Consistent marginals for a spin-(1, ½, 1) Heisenberg strip with three sites and one hexagon per cell

Each cell n ∈ ℤ has spins aₙ, bₙ and cₙ of lengths 1, ½ and 1 (ħ = 1), and

H = Σₙ [aₙ·bₙ + aₙ·cₙ + cₙ·aₙ₊₂ + bₙ·bₙ₊₁].

Bound the ground-state energy per cell, e, by requiring a cluster's density matrix to look translation invariant.

Gaps and percentages come from the printed, rounded numbers.

On the consecutive sites b₁, c₁, a₂, b₂, c₂, a₃ (written b₁…a₃), sharing each term equally among its copies gives

K = a₂·b₂ + a₂·c₂ + c₁·a₃ + b₁·b₂,

whose translates add up to H. The lowest sectors of K begin at −(16 + √17)/4 ≈ −5.031 for total spin 0 (9 multiplets), −4.467 for 1 (21) and −3.467 for 2 (21). So e ≥ −5.031 (bounds are verified and rounded outwards). Averaged over translations, the true state has the same reduced density matrix (marginal) on b₁c₁a₂ and b₂c₂a₃, and minimizing ⟨K⟩ under that condition raises the bound to −4.891. To see what matters, each row below requires one more operator to have the same mean on all its copies in the cluster. Each was picked for its gain and simplicity, from up to 13 tried at that step.

operator | copies' means in the previous optimal density matrix | e ≥ | part of the full gain so far
bₙ·cₙ | 0.00, 0.42 | −4.891 | 100%

The multipliers of these conditions add terms that cancel between translates. Rounded, they give the certificate

K′ = a₂·b₂ + a₂·c₂ + c₁·a₃ + b₁·b₂ − 0.75 b₁·c₁ + 0.75 b₂·c₂.

The lowest sectors of K′ begin at −4.893 for total spin 0, −4.372 for 1 and −3.437 for 2. So e ≥ −4.893. The last row's −4.891 uses the multipliers before rounding, in a separate certificate.

On c₁…c₃, equal shares give −4.248, and equal marginals on c₁…c₂ and c₂…c₃ give −3.97701.

operator | copies' means in the previous optimal density matrix | e ≥ | part of the full gain so far
aₙ·cₙ | −1.91, −1.14 | −4.020 | 84%
aₙ·bₙ | −0.65, −0.38 | −3.97701 | 100%

Rounded, the multipliers of these conditions give

K″ = 0.25 a₂·b₂ + 0.75 a₃·b₃ + a₃·c₃ + c₁·a₃ + b₂·b₃.

The cluster also holds c₂, which this operator leaves free but the sectors count. The lowest sectors of K″ begin at −3.978 for total spin 1, −3.978 for 2 and −3.978 for 3. So e ≥ −3.978. The last row's −3.97701 uses the multipliers before rounding, in a separate certificate.

Matrix-product states of bond dimension χ give e ≤ −3.142 (χ = 2), −3.454 (χ = 4), −3.570 (χ = 8), −3.603 (χ = 16) and −3.620 (χ = 32). The best product state found has −2.750, so the correlation energy is about 0.870. The table's three lower bounds impose no condition, equal means for the terms of H, and equal marginals. The gap from the third to −3.620 is given relative to the correlation energy.

best cluster tried of each length | states | no condition | terms of H | marginals | gap | time
b₁…a₃ | 324 | −5.031 | −5.031 | −4.891 | 146% | 0.6 s
c₁…c₃ | 972 | −4.248 | −3.97701 | −3.97701 | 41% | 0.4 s
b₁…c₃ | 1944 | −4.121 | −3.874 | −3.824 | 23% | 0.7 s
a₁…c₃ | 5832 | −4.072 | −3.855 | −3.791 | 20% | 5 s

Hence −3.791 ≤ e ≤ −3.620. The lower bound comes from the marginals on a₁…c₃, by a separate certificate that is not printed. On a₁…c₃, operators outside H close 27% of the gap left at −3.855.

uncertified mean | optimum on 6 spins | on 9 | trial state
aₙ·bₙ | −0.296 | −0.558 | −0.625
aₙ·cₙ | −1.960 | −1.421 | −1.330
cₙ·aₙ₊₂ | −1.960 | −1.425 | −1.326
bₙ·bₙ₊₁ | −0.675 | −0.387 | −0.339
bₙ·cₙ | 0.256 | 0.399 | 0.419

The optimum has entropy under 0.01 bits on b₁…a₃ but 3.97 on b₁c₁a₂, a drop that no translation-invariant state can have. On a₁…c₃ the drop is 1.4 bits.